Ground-state phase diagram of the Blume–Capel model on the hyperoctagon lattice

The infinite hyperoctagon lattice has sites (1,0,−1), (0,0,0), (−1,1,0), (0,−1,1), repeated with periods (2,2,2), (2,−2,2) and (−2,2,2), with metric R² = x² + y² + z². Each site has a spin S = 0 or ±1, and H = Σ J SᵢSⱼ + Σ D Sᵢ², counting each pair once, with couplings labelled by symmetry class.

class | R² | example | pairs per site
1 | 2 | (0,0,0) to (−1,1,0) | 3/2
2 | 6 | (2,1,−1) to (0,0,0) | 3

Bound the ground-state energy per site, E₀, for all real J₁, J₂ and D.

With spatial averages Q = ⟨S²⟩ and C = ⟨SᵢSⱼ⟩, the energy per site is E = DQ + (3/2)J₁C₁ + 3J₂C₂. An inequality that holds in every state of a small cluster can be averaged over all the cluster's symmetry images. That makes it a linear constraint on these moments in any configuration, periodic or not. Below, a, b, c, … are the values on a cluster's sites, in order, and brackets give the classes of their pairs.

On the pair a (2,1,−1), b (0,0,0) [in class 2], the integer N = a−b has ⟨N⟩ = 0 and ⟨N²⟩ = 2Q − 2C₂, so N(N−1) ≥ 0 gives L₁ = Q − C₂ ≥ 0.
On the equilateral triangle a (1,0,−1), b (−1,1,0), c (0,−1,1) [all pairs in class 2], ab + ac + bc ≥ −1 in all 3³ states, so L₂ = 1 + 3C₂ ≥ 0.
On the centred triangle a (1,0,−1), b (0,0,0), c (−1,1,0), d (0,−1,1) [ab, bc, bd in class 1; ac, ad, cd in 2], a² + c² + d² − ab + 2ac + 2ad − bc − bd + 2cd ≥ 0 in all 3⁴ states, so L₃ = Q − C₁ + 2C₂ ≥ 0.
On the sites of L₃, a² + c² + d² + ab + 2ac + 2ad + bc + bd + 2cd ≥ 0 in all 3⁴ states, so L₄ = Q + C₁ + 2C₂ ≥ 0.
On the centred triangle a (1,0,−1), b (0,0,0), c (−1,1,0), d (0,−1,1), add these lines, whose means follow the arrows:
  6b² + a² + c² + d² → 9Q
  −5(ab + bc + bd) → −15C₁
  2(ac + ad + cd) → 6C₂
Over 3⁴ states the least sum is 0, so L₅ = 3Q − 5C₁ + 2C₂ ≥ 0.
On the sites of L₅, add:
  6b² + a² + c² + d² → 9Q
  5(ab + bc + bd) → 15C₁
  2(ac + ad + cd) → 6C₂
Over 3⁴ states the least sum is 0, so L₆ = 3Q + 5C₁ + 2C₂ ≥ 0.
On the sites of L₃, 2b² − 2ab + ac + ad − 2bc − 2bd + cd ≥ −1 in all 3⁴ states, so L₇ = 1 + 2Q − 6C₁ + 3C₂ ≥ 0.
On the sites of L₃, 2b² + 2ab + ac + ad + 2bc + 2bd + cd ≥ −1 in all 3⁴ states, so L₈ = 1 + 2Q + 6C₁ + 3C₂ ≥ 0.
On the sites of L₅, add:
  2b² + a² + c² + d² → 5Q
  −3(ab + bc + bd) → −9C₁
  2(ac + ad + cd) → 6C₂
Over 3⁴ states the least sum is 0, so L₉ = 5Q − 9C₁ + 6C₂ ≥ 0.
On the sites of L₅, add:
  2b² + a² + c² + d² → 5Q
  3(ab + bc + bd) → 9C₁
  2(ac + ad + cd) → 6C₂
Over 3⁴ states the least sum is 0, so L₁₀ = 5Q + 9C₁ + 6C₂ ≥ 0.

These, with the obvious 1 − Q ≥ 0, enclose a polytope with 8 vertices. As E is linear, its least value at a vertex bounds E₀ from below.

vertex | k with Lₖ = 0 | Q | C₁ | C₂ | E
I | 1, 5, 7 | 1 | 1 | 1 | (3J₁ + 6J₂ + 2D)/2
II | 2, 4, 8, 10 | 1 | −1/3 | −1/3 | (2D − J₁ − 2J₂)/2
III | 1, 3, 4, 5, 6, 9, 10 | 0 | 0 | 0 | 0
IV | 2, 3, 7, 9 | 1 | 1/3 | −1/3 | (J₁ − 2J₂ + 2D)/2
V | 1, 6, 8 | 1 | −1 | 1 | (6J₂ + 2D − 3J₁)/2
VI | 5, 7, 9 | 2/3 | 4/9 | 1/9 | (2J₁ + J₂ + 2D)/3
VII | 2, 3, 4 | 2/3 | 0 | −1/3 | (2D − 3J₂)/3
VIII | 6, 8, 10 | 2/3 | −4/9 | 1/9 | (J₂ + 2D − 2J₁)/3

Periodic structures realize these:
I: S = +1 everywhere.
II: S = −1 where x ≡ 1 mod 2; otherwise S = +1 (4-site cell).
III: S = 0 everywhere.
IV: S = −1 where x ≡ 0, 3 mod 4; otherwise S = +1 (8-site cell).
V: S = −1 where 2x + y ≡ 0, 1 mod 4; otherwise S = +1 (8-site cell).
VI: S = −1 where z ≡ 0, 5 mod 6; S = +1 for 2, 3; otherwise S = 0 (12-site cell).
VII: S = −1 where z ≡ 0 mod 3; S = +1 for 1; otherwise S = 0 (12-site cell).
VIII: S = −1 where 6x + z ≡ 0, 2, 9, 11 mod 12; S = +1 for 3, 5, 6, 8; otherwise S = 0 (24-site cell).

As all 8 are realized, the bound is always exact. A realized vertex is a ground state wherever no adjacent vertex (in brackets) is lower, for example:
II: J₁ + 2J₂ ≥ 2D (III), J₁ ≥ 0 (IV), 4J₂ ≥ J₁ (V), 3J₁ ≥ 2D (VII), 8J₂ ≥ J₁ + 2D (VIII).
III: 3J₁ + 6J₂ + 2D ≥ 0 (I), 2D ≥ J₁ + 2J₂ (II), J₁ + 2D ≥ 2J₂ (IV), 6J₂ + 2D ≥ 3J₁ (V), 2J₁ + J₂ + 2D ≥ 0 (VI), 2D ≥ 3J₂ (VII), J₂ + 2D ≥ 2J₁ (VIII).
IV: J₁ + 4J₂ ≥ 0 (I), J₁ ≤ 0 (II), 2J₂ ≥ J₁ + 2D (III), J₁ + 8J₂ ≥ 2D (VI), 3J₁ + 2D ≤ 0 (VII).
V: J₁ ≥ 0 (I), J₁ ≥ 4J₂ (II), 3J₁ ≥ 6J₂ + 2D (III), 5J₁ ≥ 16J₂ + 2D (VIII).
VI: 5J₁ + 16J₂ + 2D ≥ 0 (I), 2J₁ + J₂ + 2D ≤ 0 (III), 2D ≥ J₁ + 8J₂ (IV).
VII: 2D ≥ 3J₁ (II), 3J₂ ≥ 2D (III), 3J₁ + 2D ≥ 0 (IV).
VIII: J₁ + 2D ≥ 8J₂ (II), 2J₁ ≥ J₂ + 2D (III), 16J₂ + 2D ≥ 5J₁ (V).

The last table starts from the box in which each moment has its own range, and admits the Lₖ by cluster size. It counts the region's vertices and those that a structure realizes. The searches whose results were kept took 0.2 s.

inequalities | vertices | realized | relative volume
none | 8 | 2 | 6.35
up to 2 sites | 8 | 2 | 4.76
up to 3 sites | 8 | 2 | 2.65
up to 4 sites | 8 | 8 | 1.00